Choosing N-representability conditions beyond P, Q and G: 7 electrons in 6 orbitals of the radical [CH2]C=CN with its C1–C2–C3–N dihedral at 95°

The radical C₃H₆N (SMILES [CH2]C=CN, with its heavy atoms numbered from the left), turned about its C2–C3 bond so that the dihedral C1–C2–C3–N is 95° (from 176°). Bond lengths in Å: C1–C2 1.37; C2–C3, C3–N 1.38. We keep 7 electrons in 6 localized ROHF/6-31G* orbitals of the doublet, and freeze the other 24. Filled in the mean field: 1 = σ(C2–C3), 2 = π(C3–N), 3 = π(C1–C2). Half filled: 4 = π*(C3–N). Empty: 5 = π*(C1–C2), 6 = σ*(C2–C3).

H = Σ h_pq E_pq + ½ Σ (pq|rs)(E_pq E_rs − δ_qr E_ps), where E_pq = a_p†a_q + b_p†b_q, and a and b annihilate up and down electrons. Our bounds are for this finite model, defined by these rounded integrals, with h_pq = h_qp, (pq|rs) = (qp|rs) = (rs|pq) and all others zero. Repulsion integrals under 4 were replaced by their mean field. All energies are in millihartree.
h11 = −3358, h22 = −2365, h33 = −2177, h44 = −2352, h55 = −1953, h66 = −2137, h12 = 28, h13 = 27, h14 = 18, h15 = −13, h16 = 46, h23 = −24, h24 = −151, h25 = 4, h26 = −21, h34 = −1, h35 = 322, h45 = −8, h46 = −1, h56 = −12
(11|11) = 762, (11|22) = 296, (11|33) = 376, (11|44) = 467, (11|55) = 407, (11|66) = 683, (22|22) = 595, (22|33) = 189, (22|44) = 374, (22|55) = 192, (22|66) = 300, (33|33) = 446, (33|44) = 254, (33|55) = 459, (33|66) = 376, (44|44) = 490, (44|55) = 263, (44|66) = 462, (55|55) = 501, (55|66) = 410, (66|66) = 670
(12|12) = 4, (13|13) = 19, (14|14) = 40, (15|15) = 22, (16|16) = 148, (24|24) = 69, (26|26) = 4, (35|35) = 136, (36|36) = 13, (46|46) = 27, (56|56) = 21
(11|23) = 6, (11|24) = 72, (11|26) = 8, (11|35) = −118, (22|13) = −10, (22|15) = 6, (22|16) = −46, (22|24) = −89, (22|25) = 4, (22|26) = −4, (22|35) = −29, (22|45) = 4, (22|56) = 5, (33|14) = −9, (33|16) = 66, (33|24) = 27, (33|25) = −4, (33|26) = 5, (44|12) = −4, (44|16) = −87, (44|24) = 54, (44|35) = −46, (44|45) = 5, (55|14) = −5, (55|16) = 81, (55|24) = 29, (55|25) = −4, (55|26) = 5, (55|35) = −7, (55|45) = −4, (66|23) = 5, (66|24) = 70, (66|26) = 5, (66|35) = −116
(12|14) = 12, (12|46) = −9, (13|15) = −20, (13|36) = 12, (13|56) = −18, (14|24) = −5, (14|26) = −9, (14|35) = −7, (14|46) = −28, (15|36) = −15, (15|56) = 21, (16|24) = −19, (16|35) = −37, (16|45) = −4, (24|35) = −7, (26|46) = 8, (36|56) = −15

How cheaply can we bound the energy E of the lowest doublet to within 0.4? The variational 2-RDM (two-electron reduced density matrix) lower bound, or bootstrap, is a semidefinite program. Its unknowns are the one- and two-body moments (expectation values), and it minimizes ⟨H⟩ under conditions that the true state meets. The moments that it finds, the minimizer, need not be those of any state. They can be taken real, and averaged over spin rotations. For an open shell, averaging over rotations makes the program smaller but the bound weaker. We start with the sum rules ⟨N⟩ = 7, ⟨E_pq N⟩ = 7⟨E_pq⟩ and ⟨S²⟩ = ¾, and with ⟨O†O⟩ ≥ 0 for every O that removes two electrons (the P condition), adds two (Q) or moves one (G). At each step we try further conditions, going on to larger ones, up to a limit, if none gains much. We shortlist them by their results, and from that list keep the cheapest that meets the target, or else the cheapest that gains at least three quarters as much as the best.

For orbital 1, say, α1 = a1†a1, β1 = b1†b1, α1′ = 1 − α1, n1 = E11, m1 = 2 − n1, q1 = n1 − 1, S1 is its spin, and z1, s1 and d1 project on zero, single and double occupation. A configuration lists the number of electrons in each orbital. The upper bound comes from a trial state, here the lowest doublet eigenvector, at −10910.436. Its main configurations, with their weights rounded down, are 222100 95.5%, 220120 3.7%, 022102 0.36%, 121111 0.13%, 122101 0.10%, 112201 0.02%. Numbers are computed in floating point unless they are called proved. Proved bounds are rounded outwards. Unproved energies and gains can be off by 1 in their last digit, as we round them so that they add up. Working uses the printed numbers, an expectation value given without working uses the unrounded moments, and a 0 may be a small number rounded.

Step 1. P, Q and G give −10913.737, which leaves a gap of 3.301. We show a few of the moments, rounded, in units of 10⁻⁴. We mostly pick ones that differ a lot from the trial state's, or that a test below depends on.
moment | meaning | trial state | minimizer
d6 | σ*(C2–C3) doubly occupied | 39 | 60
z1 | σ(C2–C3) empty | 39 | 59
S1·S4 | spin correlation of σ(C2–C3) and π*(C3–N) | −6 | −8
S3·S4 | spin correlation of π(C1–C2) and π*(C3–N) | 0 | 97
S4·S5 | spin correlation of π*(C3–N) and π*(C1–C2) | −1 | −83
E61 | an electron from σ(C2–C3) to σ*(C2–C3) | −28 | −14
E41E64 | electrons from σ(C2–C3) to π*(C3–N) and from π*(C3–N) to σ*(C2–C3) | 447 | 775
Against the trial state, the minimizer changes the terms of H that move no electrons by +3.41. Among the others, it saves most on moving an electron from σ(C2–C3) to σ*(C2–C3) (−1.96), then a pair from σ(C2–C3) to σ*(C2–C3) (−1.52), then two electrons from σ(C2–C3) and π(C1–C2) to π*(C1–C2) and σ*(C2–C3) (−1.34).

To find the numbered tests, we scan thousands of simple inequalities at the minimizer, and pick a few that it breaks, favouring short ones with a large estimated gain. For contrast, we sometimes add one that it meets.

Erdahl's T2 condition is ⟨O†O + OO†⟩ ≥ 0 for any sum O of products of a creator followed by two annihilators. The three-body terms cancel.
(1) This tests the amplitude for moving an electron from σ(C2–C3) to σ*(C2–C3) with the T2 operators u = b6†a1a6 and v = b4†a4a6, writing (u,v) for ⟨u†v + vu†⟩.
(u,u) = ⟨α1α6β6′ + α1′α6′β6⟩ = ⟨½ n6 − d6 + ⅔ S1·S6⟩ = ½(123) − 60 + ⅔(−2) ≈ 0.2
(v,v) = ⟨α4β4′α6 + α4′β4α6′⟩ = ⟨½ s4 + ⅔ S4·S6⟩ = ½(9989) + ⅔(−3) = 4992.5
(u,v) = ⟨−a4†b6†b4a1⟩ = ⟨−⅙ E61 − ⅙ E61q4 − ⅓ E41E64⟩ = −⅙(−14) − ⅙(2) − ⅓(775) ≈ −256
For O = 20u + v, (O,O) = 400(0.2) + 4992.5 + 40(−256) = −5167.5, which is impossible. The trial state gives 4197. Mixing in 5167.5/9364.5 ≈ 55% of the trial state would repair it, so alone it can close at most that much of the gap.

(2) The spin of σ(C2–C3) can't pair fully with π(C1–C2) and π*(C3–N) at once. They have spin j ≤ 1, and its product with a spin ½ is at least −(j + 1)/2. So S1·(S3 + S4) ≥ −s1.
⟨s1 + S1·S3 + S1·S4⟩ = 7 + (−7) + (−8) = −8, which is impossible. The trial state gives 12.3.

T1 is like T2, but for products of three annihilators. T2′ extends T2 by letting each of its two squares add its own single annihilators, on any of the same orbitals, to O. Braces limit O to some orbitals. Three sets in braces give the orbitals for each of O's three factors. Doublet or quartet limits O to that spin. We can ask that a few orbitals have a positive reduced density matrix, with only the electron numbers and spins that the other orbitals can complete. Its higher moments are new unknowns, shared with any other condition on those orbitals. A triangle inequality says that the probabilities of an occupation pattern on three spin orbitals and of its opposite have a nonnegative sum. The Brillouin conditions are ⟨[H, E_pq]⟩ = 0, which holds in any eigenstate.
A condition's cost is its number of Lagrange multipliers: one for an equation or inequality, and r(r + 1)/2 for each spin block with r rows, which makes 2034 for P, Q and G. Its least eigenvalue is that of its matrix at the current minimizer, in the moments' units, with a row for each distinct product of operators. Its gain is the rise in the bound when we add it and solve again. A density matrix has a row for each allowed state. Higher moments are chosen to make the least eigenvalue as large as possible, even where kept conditions share them.
To search for good orbitals for a type of condition, we estimate the gains of many choices, solve with up to three of the most promising, and list the best. Other candidates may just take the orbitals of a numbered test. In all we solve with 14 conditions, and list 10.
condition | cost | least eigenvalue | gain
(1) alone | 1 | – | 0.407
Brillouin conditions | 15 | – | 0.000
T2 on {4,6}†{6}{1,4} | 46 | −13 | 0.425
(2) for every choice of orbitals | 60 | – | 0.078
density matrix of {1,3,4} | 104 | −11 | 0.062
T2′ on {1,6}†{4}{1,6} | 115 | −39 | 1.072
doublet T1 on {1,3,5,6} | 210 | −18 | 1.301
quartet T2 on {1,3,5,6} | 300 | −18 | 0.840
doublet T2 on {1,6}†{1,6}{3,4,5} | 300 | −39 | 0.800
all triangle inequalities | 440 | −53 | 0.150
Nothing comes from the Brillouin conditions, since P, Q and G are the same in any orbitals, so that no rotation of the minimizer can lower its energy. We keep T2′ on {1,6}†{4}{1,6}, and the gap falls to 2.229.

Step 2. The unit is now 10⁻⁵.
moment | meaning | trial state | minimizer
m1m3 | holes in σ(C2–C3) times holes in π(C1–C2) | 216 | 745
m3n5 | holes in π(C1–C2) times electrons in π*(C1–C2) | 15354 | 15857
q4n5 | excess electrons in π*(C3–N) times electrons in π*(C1–C2) | 18 | 309
S3·S4 | spin correlation of π(C1–C2) and π*(C3–N) | 0 | 601
E51E63 | electrons from σ(C2–C3) to π*(C1–C2) and from π(C1–C2) to σ*(C2–C3) | 2011 | 4677

(3) An odd number of electrons in σ(C2–C3), π(C1–C2) and σ*(C2–C3) leaves a net spin. With Y = m1 − m3 − n6 + 1 and T = S1 + S3 − S6, Y + 2Tz is odd, so its square is at least 1, and averaging over rotations gives 3Y² + 4T² ≥ 3.
⟨Y²⟩ = ⟨1 + 3 m1 − m3 − n6 + 2 z1 + 2 z3 + 2 d6 − 2 m1m3 − 2 m1n6 + 2 m3n6⟩ = 100000 + 3(1201) − 8009 − 1145 + 2(500) + 2(3871) + 2(478) − 2(745) − 2(2144) + 2(402) = 99173
⟨T²⟩ = ⟨¾ s1 + ¾ s3 + ¾ s6 + 2 S1·S3 − 2 S1·S6 − 2 S3·S6⟩ = ¾(201) + ¾(268) + ¾(189) + 2(−155) − 2(10) − 2(8) = 147.5
⟨3Y² + 4T² − 3⟩ = 3(99173) + 4(147.5) − 300000 = −1891, which is impossible. The trial state gives 1081.

(4) X = n5 − m3, the electrons in π(C1–C2) and π*(C1–C2) less 2, takes integer values, so X² ≥ X.
⟨X⟩ = ⟨n5 − m3⟩ = 8107 − 8009 = 98
⟨X²⟩ = ⟨m3 + n5 + 2 z3 + 2 d5 − 2 m3n5⟩ = 8009 + 8107 + 2(3871) + 2(3943) − 2(15857) = 30
⟨½X(X − 1)⟩ = ½(30) − ½(98) = −34, which is impossible. The trial state gives 14.8.

(5) An orbital that is empty or doubly occupied acts as a spin ½ (Anderson's pseudospin), which adding a pair flips. W = ¼[(n4 − 1)(n5 − 1) + (E45² + E54²)] is a product of the pseudospins of π*(C3–N) and π*(C1–C2). It is ¼ or −¾ if neither is singly occupied, and otherwise 0. So W ≤ ¼(1 − s4).
⟨¼(1 − s4) − W⟩ = ⟨¼ + ¼ q4 − ¼ s4 − ¼ q4n5 − ½ E54²⟩ = 25000 + ¼(50) − ¼(99937) − ¼(309) − ½(17) = −57.5, which is impossible. The trial state gives 15.8.

We solve with 19 conditions, and list 10.
condition | cost | least eigenvalue | gain
density matrix of {3,5} | 15 | −4.2 | 0.020
(5) for every choice of orbitals | 30 | – | 0.013
density matrix of {1,3,6} | 104 | −11 | 0.273
T2′ on {1,3}†{6}{1,3} | 115 | −146 | 0.118
quartet T2 on {1,3,5}†{1,3}{3,5,6} | 120 | −143 | 0.218
(3) for every choice of orbitals | 120 | – | 0.063
doublet T1 on {1,3}{1,5,6}{3,5,6} | 171 | −148 | 0.749
doublet T1 on {1,3,5,6} | 210 | −149 | 0.815
quartet T2 on {1,3,5,6} | 300 | −145 | 0.349
doublet T2 on {1,3,5}†{1,3,6}{1,3,6} | 378 | −173 | 0.486
We keep doublet T1 on {1,3}{1,5,6}{3,5,6}, and the gap falls to 1.480.

Step 3. The unit is now 10⁻⁴.
moment | meaning | trial state | minimizer
d6 | σ*(C2–C3) doubly occupied | 39 | 44
S3·S4 | spin correlation of π(C1–C2) and π*(C3–N) | 0 | 55
S4·S5 | spin correlation of π*(C3–N) and π*(C1–C2) | −1 | −35
S5·S6 | spin correlation of π*(C1–C2) and σ*(C2–C3) | −9 | −17
E51E63 | electrons from σ(C2–C3) to π*(C1–C2) and from π(C1–C2) to σ*(C2–C3) | 201 | 422

(6) W = 2 S5·S6 + S4·S6 vanishes unless σ*(C2–C3) has an unpaired electron. If only orbital 5 has one too, W ≥ −3/2, and if only 4 has, W ≥ −¾. If both have, W is ¾ in the quartet and −¾ ± ½√3 in the doublets. So, rounding down, W ≥ −(13/8) s6.
⟨(13/8) s6 + 2 S5·S6 + S4·S6⟩ = (13/8)(21) + 2(−17) + (−7) ≈ −6.9, which is impossible. The trial state gives 20.5. So alone it can close at most 6.9/27.4 ≈ 25% of the gap.

We solve with 14 conditions, and list 9.
condition | cost | least eigenvalue | gain
(6) alone | 1 | – | 0.023
density matrix of {4,5,6} | 104 | −1.8 | 0.061
doublet T2 on {3,5}†{4}{1,3,4,5} | 105 | −63 | 0.063
T2′ on {5}†{6}{1,4,5} | 111 | −4.1 | 0.026
doublet T1 on {1,3,5,6} | 210 | −4.6 | 0.066
quartet T2 on {1,3,5,6} | 300 | −3.9 | 0.098
quartet T2 on {1,4,5,6} | 300 | −17 | 0.166
doublet T1 on {4,6}{1,3,4}{1,4,5,6} | 378 | −56 | 0.332
all triangle inequalities | 440 | −23 | 0.020
The last addition has cut the gain of doublet T1 on {1,3,5,6} from 0.815 to 0.066. We keep doublet T1 on {4,6}{1,3,4}{1,4,5,6}, and the gap falls to 1.148.

Step 4. The unit is now 10⁻⁵.
moment | meaning | trial state | minimizer
m1n5 | holes in σ(C2–C3) times electrons in π*(C1–C2) | 251 | 626
m1n6 | holes in σ(C2–C3) times electrons in σ*(C2–C3) | 1796 | 1948
n5n6 | electrons in π*(C1–C2) times electrons in σ*(C2–C3) | 211 | 636
E21E41 | electrons from σ(C2–C3) to π(C3–N) and from σ(C2–C3) to π*(C3–N) | 25 | 104
E51E63 | electrons from σ(C2–C3) to π*(C1–C2) and from π(C1–C2) to σ*(C2–C3) | 2011 | 3763
Against the trial state, the minimizer changes the terms of H that move no electrons by +1.50. Among the others, it saves most on moving two electrons from σ(C2–C3) and π(C1–C2) to π*(C1–C2) and σ*(C2–C3) (−0.82), then two electrons from σ(C2–C3) and π(C3–N) to π*(C3–N) and σ*(C2–C3) (−0.42), then an electron from σ(C2–C3) to σ*(C2–C3) (−0.32).

(7) This tests the amplitude for moving two electrons from σ(C2–C3) to π(C3–N) and π*(C3–N) with the T1 operators u = a1b1a6, v = b2a4a6, w = a2b4a6 and x = a3b3a6.
(u,u) = ⟨α1β1α6 + α1′β1′α6′⟩ = ⟨½ n6 + z1 − ½ m1n6⟩ = 10
(v,v) = ⟨β2α4α6 + β2′α4′α6′⟩ = ⟨¼ m2 + ¼ n6 − ¼ m2q4 − ¼ m2n6 + ¼ q4n6 − ⅓ S2·S4 − ⅓ S2·S6 + ⅓ S4·S6⟩ = 235
(w,w) = ⟨α2β4α6 + α2′β4′α6′⟩ = ⟨¼ m2 + ¼ n6 − ¼ m2q4 − ¼ m2n6 + ¼ q4n6 − ⅓ S2·S4 + ⅓ S2·S6 − ⅓ S4·S6⟩ = 285
(x,x) = ⟨α3β3α6 + α3′β3′α6′⟩ = ⟨½ n6 + z3 − ½ m3n6⟩ = 4113
(u,v) = ⟨−a4†b2†b1a1⟩ = ⟨−½ E21E41⟩ = −52
(u,w) = ⟨a2†b4†b1a1⟩ = ⟨½ E21E41⟩ = 52
(u,x) = ⟨a3†b3†b1a1⟩ = ⟨½ E31²⟩ = 201
(v,w) = ⟨−a2†b4†b2a4⟩ = ⟨⅔ S2·S4⟩ = −12
(v,x) = ⟨−a4†b2†b3a3⟩ = ⟨−½ E23E43⟩ = 51
(w,x) = ⟨a2†b4†b3a3⟩ = ⟨½ E23E43⟩ = −51
For O = 20u + 4v − 3w − x, (O,O) = 400(10) + 16(235) + 9(285) + 4113 + 160(−52) − 120(52) − 40(201) − 24(−12) − 8(51) + 6(−51) = −8588, which is impossible. The trial state gives 3919. So alone it can close at most 8588/12507 ≈ 69% of the gap.

(8) The spin of π*(C1–C2) can couple to σ*(C2–C3) only while that holds one electron, and S5·S6 is −¾ in a singlet and ¼ in a triplet. So S5·S6 ≥ −¾ s6.
⟨¾ s6 + S5·S6⟩ = ¾(207) + (−145) = 10.25, so it holds. The trial state gives 109.

We solve with 23 conditions, and list 11.
condition | cost | least eigenvalue | gain
(7) alone | 1 | – | 0.033
Brillouin conditions | 15 | – | 0.013
doublet T1 on {1,6}{3,5}{1,3,5,6} | 136 | −45 | 0.064
quartet T2 on {1,4,5,6} | 300 | −32 | 0.111
doublet T2 on {1,3,5}†{1,6}{1,3,6} | 300 | −42 | 0.079
quartet T2 on {1,2,5,6}†{1,5,6}{4,5,6} | 300 | −34 | 0.122
T2′ on {1,5,6}†{4}{1,5,6} | 396 | −31 | 0.116
quartet T2 on {1,3,4,6}†{1,4,5,6}{2,4,5,6} | 820 | −43 | 0.205
density matrix of {1,4,5,6} | 846 | −1.8 | 0.408
T1 on {1,2,4,5,6} | 875 | −59 | 0.162
doublet T1 on {1,6}{1,2,3,6}{2,3,4,5,6} | 903 | −55 | 0.236
We keep the density matrix of {1,4,5,6}, and the gap falls to 0.740.

Step 5.
moment | meaning | trial state | minimizer
m1n5 | holes in σ(C2–C3) times electrons in π*(C1–C2) | 251 | 408
m1n6 | holes in σ(C2–C3) times electrons in σ*(C2–C3) | 1796 | 1892
n5n6 | electrons in π*(C1–C2) times electrons in σ*(C2–C3) | 211 | 368
E21E41 | electrons from σ(C2–C3) to π(C3–N) and from σ(C2–C3) to π*(C3–N) | 25 | 63
E61E42 | electrons from σ(C2–C3) to σ*(C2–C3) and from π(C3–N) to π*(C3–N) | 1692 | 2412

(9) This tests the amplitude for moving a pair from σ(C2–C3) to π(C1–C2) with the T1 operators u = a1b1a6, v = b2a4a6 and w = a3b3a6.
(u,u) = ⟨α1β1α6 + α1′β1′α6′⟩ = ⟨½ n6 + z1 − ½ m1n6⟩ = ½(1082) + 417 − ½(1892) = 12
(v,v) = ⟨β2α4α6 + β2′α4′α6′⟩ = ⟨¼ m2 + ¼ n6 − ¼ m2q4 − ¼ m2n6 + ¼ q4n6 − ⅓ S2·S4 − ⅓ S2·S6 + ⅓ S4·S6⟩ = ¼(81) + ¼(1082) − ¼(38) − ¼(125) + ¼(20) − ⅓(−22) − ⅓(0) + ⅓(−60) ≈ 242
(w,w) = ⟨α3β3α6 + α3′β3′α6′⟩ = ⟨½ n6 + z3 − ½ m3n6⟩ = ½(1082) + 3811 − ½(275) = 4214.5
(u,v) = ⟨−a4†b2†b1a1⟩ = ⟨−½ E21E41⟩ = −½(63) = −31.5
(u,w) = ⟨a3†b3†b1a1⟩ = ⟨½ E31²⟩ = ½(422) = 211
(v,w) = ⟨−a4†b2†b3a3⟩ = ⟨−½ E23E43⟩ = −½(−166) = 83
For O = 20u + 3v − w, (O,O) = 400(12) + 9(242) + 4214.5 + 120(−31.5) − 40(211) − 6(83) = −1525.5, which is impossible. The trial state gives 1731. So alone it can close at most 1525.5/3256.5 ≈ 47% of the gap.

We solve with 30 conditions, and list 12. From a long list like this one we also drop some at random, but never the best of all.
condition | cost | least eigenvalue | gain
(9) alone | 1 | – | 0.005
doublet T1 on {1,6}{4,6}{2,3,4,6} | 210 | −26 | 0.051
quartet T2 on {1,2,4,6} | 300 | −5.7 | 0.003
T2′ on {2,4,6} | 606 | −2.3 | 0.011
T1 on {1,2,4,5,6} | 875 | −35 | 0.098
T2′ on {1,2,4,6}†{2,4}{2,4,6} | 898 | −19 | 0.050
doublet T1 on {1,6}{1,2,3,6}{2,3,4,5,6} | 903 | −30 | 0.136
doublet T2 on {1,2,5,6}†{2,4}{1,3,4} | 990 | −46 | 0.035
density matrices of {1,2,4,6} and {1,3,5,6} | 1692 | −1.7 | 0.445
all of T1 | 2695 | −98 | 0.269
quartet T2 on {1,2,4,5,6}†{1,3,4,5,6}{2,3,4,5,6} | 2850 | −43 | 0.113
T2 on {1,2,4,5,6}†{4,6}{1,2,3,4,5,6} | 6085 | −65 | 0.126
We keep the density matrices of {1,2,4,6} and {1,3,5,6}, and the gap falls to 0.295.

These five additions cost 3202, and meet the target. Leaving out each addition in turn would lose 0.000, 0.000, 0.003, 0.392 and 0.445. So doublet T1 on {4,6}{1,3,4}{1,4,5,6}, the costliest that the target can spare, could now be dropped, which would save 378 and leave a gap of 0.298. For comparison, P, Q and G would leave 0.725 with all of T1 at a cost of 2695, or 0.032 with all of T2′ at a cost of 30201.

For the member of the multiplet with Sz = S, which S₊ annihilates, instead of the average over rotations, P, Q and G alone would cost 5772 and leave an energy gap of 1.711.

For the conditions that we kept, the Lagrange multipliers write H as a constant plus terms with nonnegative expectation values (a sum-of-squares certificate, too long to print). Rounding them and the trial state, checking in exact arithmetic and rounding the result outwards proves −10910.731 ≤ E ≤ −10910.435.
Evaluating the certificate in the trial state shows where the remaining gap is, rounded so as to add up: 0.001 in P, 0.009 in Q, 0.177 in G, 0.007 in doublet T1 on {4,6}{1,3,4}{1,4,5,6}, 0.060 in the density matrix of {1,4,5,6} and 0.041 in the density matrices of {1,2,4,6} and {1,3,5,6}. The other conditions have under 0.001 each.